Masses 1, 1, 4 and 10 with charges 1, 2, 1 and 1 in a 2D trap, at coupling 0.2

In the 2D continuum (ħ = 1), with no exchange symmetry imposed,
H = p₁²/2 + p₂²/2 + p₃²/8 + p₄²/20 + r₁²/2 + r₂² + r₃²/2 + r₄²/2 + 0.4/r₁₂ + 0.2/r₁₃ + 0.2/r₁₄ + 0.4/r₂₃ + 0.4/r₂₄ + 0.2/r₃₄.
Bound the lowest energy E.

Final and intermediate bounds are rounded outwards (lower ones down, upper ones up), with their coefficients rounded in the safe direction. Gaps come from the printed bounds.

1. No repulsion. Dropping the positive repulsion leaves independent oscillators, so E ≥ (1 + √2 + 1/2 + √10/10) ≥ 3.230.

2. Tangents. By convexity in r², g/r ≥ 3g/(2d) − gr²/(2d³):
d = 1.5: 0.4/r₁₂ ≥ 0.4 − 0.119r₁₂²/2
d = 1.4: 0.2/r₁₃ ≥ 0.2142 − 0.073r₁₃²/2
d = 1.3: 0.2/r₁₄ ≥ 0.2307 − 0.092r₁₄²/2
d = 1.3: 0.4/r₂₃ ≥ 0.4615 − 0.183r₂₃²/2
d = 1.2: 0.4/r₂₄ ≥ 0.5 − 0.232r₂₄²/2
d = 1: 0.2/r₃₄ ≥ 0.3 − 0.2r₃₄²/2
The potential is then at least 2.1064 + Σ Kᵢⱼrᵢ·rⱼ/2, with K = [0.716, 0.119, 0.073, 0.092; 0.119, 1.466, 0.183, 0.232; 0.073, 0.183, 0.544, 0.2; 0.092, 0.232, 0.2, 0.476].

3. A sum of squares. For symmetric B and the mass matrix M, Σ ‖(∇ⱼ + (Br)ⱼ)ψ‖²/(2mⱼ) ≥ 0 says that the kinetic energy plus r·BM⁻¹Br/2 is at least Σ Bᵢᵢ/mᵢ. B = [0.83, 0.06, 0.05, 0.08; 0.06, 1.2, 0.11, 0.16; 0.05, 0.11, 1.42, 0.32; 0.08, 0.16, 0.32, 2.01] leaves
K − BM⁻¹B = [0.022235, −0.005455, 0.00459, −0.00408; −0.005455, 0.016815, 0.00383, −0.00576; 0.00459, 0.00383, 0.01506, 0.00048; −0.00408, −0.00576, 0.00048, 0.01439],
which is diagonally dominant, hence nonnegative. Dropping it, E ≥ 2.1064 + (0.83 + 1.2 + 1.42/4 + 2.01/10) ≥ 4.692.

4. A Gaussian trial state. In exp(−r·Cr/20), ⟨pᵢ²⟩ = Cᵢᵢ/10, and each Cartesian component has the covariance 5C⁻¹. A component of rᵢⱼ has the variance σ² = 5(C⁻¹ᵢᵢ + C⁻¹ⱼⱼ − 2C⁻¹ᵢⱼ), and ⟨1/rᵢⱼ⟩ = √(π/2)/σ. Take C = [8, 1, 1, 1; 1, 11, 2, 2; 1, 2, 13, 3; 1, 2, 3, 18], whose leading minors are 8, 87, 1092, 18600, with C⁻¹ = [2375, −175, −135, −90; −175, 1775, −225, −150; −135, −225, 1527, −222; −90, −150, −222, 1092]/18600.
Kinetic energy: 0.05(8 + 11 + 13/4 + 18/10) = 1.2025
Trap: 5(2375 + 2·1775 + 1527 + 1092)/18600 ≤ 2.2968
Repulsion: √(1860π)·(0.4/√4500 + 0.2/√4172 + 0.2/√3647 + 0.4/√3752 + 0.4/√3167 + 0.2/√3063) ≤ 2.2645
So E ≤ 1.2025 + 2.2968 + 2.2645 ≤ 5.764.

Result: 4.692 ≤ E ≤ 5.764. The gap is 42.3% of the trial energy's rise above step 1, 2.534.

Second case. With no exchange symmetry imposed,
H = p₁²/2 + p₂²/2 + p₃²/8 + p₄²/20 + r₁²/2 + r₂² + r₃²/2 + r₄²/2 + 1/r₁₂ + 0.5/r₁₃ + 0.5/r₁₄ + 1/r₂₃ + 1/r₂₄ + 0.5/r₃₄.

1. No repulsion. As in the last case.

2. Tangents. By convexity in r², g/r ≥ 3g/(2d) − gr²/(2d³):
d = 1.7: 1/r₁₂ ≥ 0.8823 − 0.204r₁₂²/2
d = 1.6: 0.5/r₁₃ ≥ 0.4687 − 0.123r₁₃²/2
d = 1.5: 0.5/r₁₄ ≥ 0.5 − 0.149r₁₄²/2
d = 1.5: 1/r₂₃ ≥ 1 − 0.297r₂₃²/2
d = 1.4: 1/r₂₄ ≥ 1.0714 − 0.365r₂₄²/2
d = 1.4: 0.5/r₃₄ ≥ 0.5357 − 0.183r₃₄²/2
The potential is then at least 4.4581 + Σ Kᵢⱼrᵢ·rⱼ/2, with K = [0.524, 0.204, 0.123, 0.149; 0.204, 1.134, 0.297, 0.365; 0.123, 0.297, 0.397, 0.183; 0.149, 0.365, 0.183, 0.303].

3. A sum of squares. B = [0.7, 0.11, 0.1, 0.13; 0.11, 1.04, 0.21, 0.29; 0.1, 0.21, 1.14, 0.26; 0.13, 0.29, 0.26, 1.32] leaves
K − BM⁻¹B = [0.01771, 0.00358, −0.00198, 0.00244; 0.00358, 0.020865, 0.00021, −0.00283; −0.00198, 0.00021, 0.01124, 0.00068; 0.00244, −0.00283, 0.00068, 0.01086],
which is diagonally dominant, hence nonnegative. Dropping it, E ≥ 4.4581 + (0.7 + 1.04 + 1.14/4 + 1.32/10) ≥ 6.615.

4. A Gaussian trial state. Take C = [7, 1, 2, 1; 1, 10, 2, 4; 2, 2, 9, 2; 1, 4, 2, 12], whose leading minors are 7, 69, 561, 5730, with C⁻¹ = [880, −40, −180, −30; −40, 679, −96, −207; −180, −96, 714, −72; −30, −207, −72, 561]/5730.
Kinetic energy: 0.05(7 + 10 + 9/4 + 12/10) = 1.0225
Trap: 5(880 + 2·679 + 714 + 561)/5730 ≤ 3.0655
Repulsion: √(573π)·(1/√1639 + 0.5/√1954 + 0.5/√1501 + 1/√1585 + 1/√1654 + 0.5/√1419) ≤ 4.7476
So E ≤ 1.0225 + 3.0655 + 4.7476 ≤ 8.836.

Result: 6.615 ≤ E ≤ 8.836. The gap is 39.6% of the trial energy's rise above step 1, 5.606.

Third case. With no exchange symmetry imposed,
H = p₁²/2 + p₂²/2 + p₃²/8 + p₄²/20 + r₁²/2 + r₂² + r₃²/2 + r₄²/2 + 2/r₁₂ + 1/r₁₃ + 1/r₁₄ + 2/r₂₃ + 2/r₂₄ + 1/r₃₄.

1. No repulsion. As in the last case.

2. Tangents. By convexity in r², g/r ≥ 3g/(2d) − gr²/(2d³):
d = 1.9: 2/r₁₂ ≥ 1.5789 − 0.292r₁₂²/2
d = 3.5: 1/r₁₃ ≥ 0.4285 − 0.024r₁₃²/2
d = 1.85: 1/r₁₄ ≥ 0.8108 − 0.158r₁₄²/2
d = 1.8: 2/r₂₃ ≥ 1.6666 − 0.343r₂₃²/2
d = 1.8: 2/r₂₄ ≥ 1.6666 − 0.343r₂₄²/2
d = 1.7: 1/r₃₄ ≥ 0.8823 − 0.204r₃₄²/2
The potential is then at least 7.0337 + Σ Kᵢⱼrᵢ·rⱼ/2, with K = [0.526, 0.292, 0.024, 0.158; 0.292, 1.022, 0.343, 0.343; 0.024, 0.343, 0.429, 0.204; 0.158, 0.343, 0.204, 0.295].

3. A sum of squares. B = [0.69, 0.17, −0.03, 0.14; 0.17, 0.97, 0.27, 0.27; −0.03, 0.27, 1.15, 0.33; 0.14, 0.27, 0.33, 1.27] leaves
K − BM⁻¹B = [0.018815, 0.008045, 0.002805, 0.000195; 0.008045, 0.026685, −0.000335, 0.000735; 0.002805, −0.000335, 0.013685, −0.001485; 0.000195, 0.000735, −0.001485, 0.013985],
which is diagonally dominant, hence nonnegative. Dropping it, E ≥ 7.0337 + (0.69 + 0.97 + 1.15/4 + 1.27/10) ≥ 9.108.

4. A Gaussian trial state. Take C = [6, 2, −1, 1; 2, 9, 4, 3; −1, 4, 9, 2; 1, 3, 2, 12], whose leading minors are 6, 50, 329, 3582, with C⁻¹ = [711, −231, 189, −33; −231, 599, −273, −85; 189, −273, 549, −39; −33, −85, −39, 329]/3582.
Kinetic energy: 0.05(6 + 9 + 9/4 + 12/10) = 0.9225
Trap: 5(711 + 2·599 + 549 + 329)/3582 ≤ 3.8903
Repulsion: √(358.2π)·(2/√1772 + 1/√882 + 1/√1106 + 2/√1694 + 2/√1098 + 1/√956) ≤ 8.4719
So E ≤ 0.9225 + 3.8903 + 8.4719 ≤ 13.285.

Result: 9.108 ≤ E ≤ 13.285. The gap is 41.5% of the trial energy's rise above step 1, 10.055.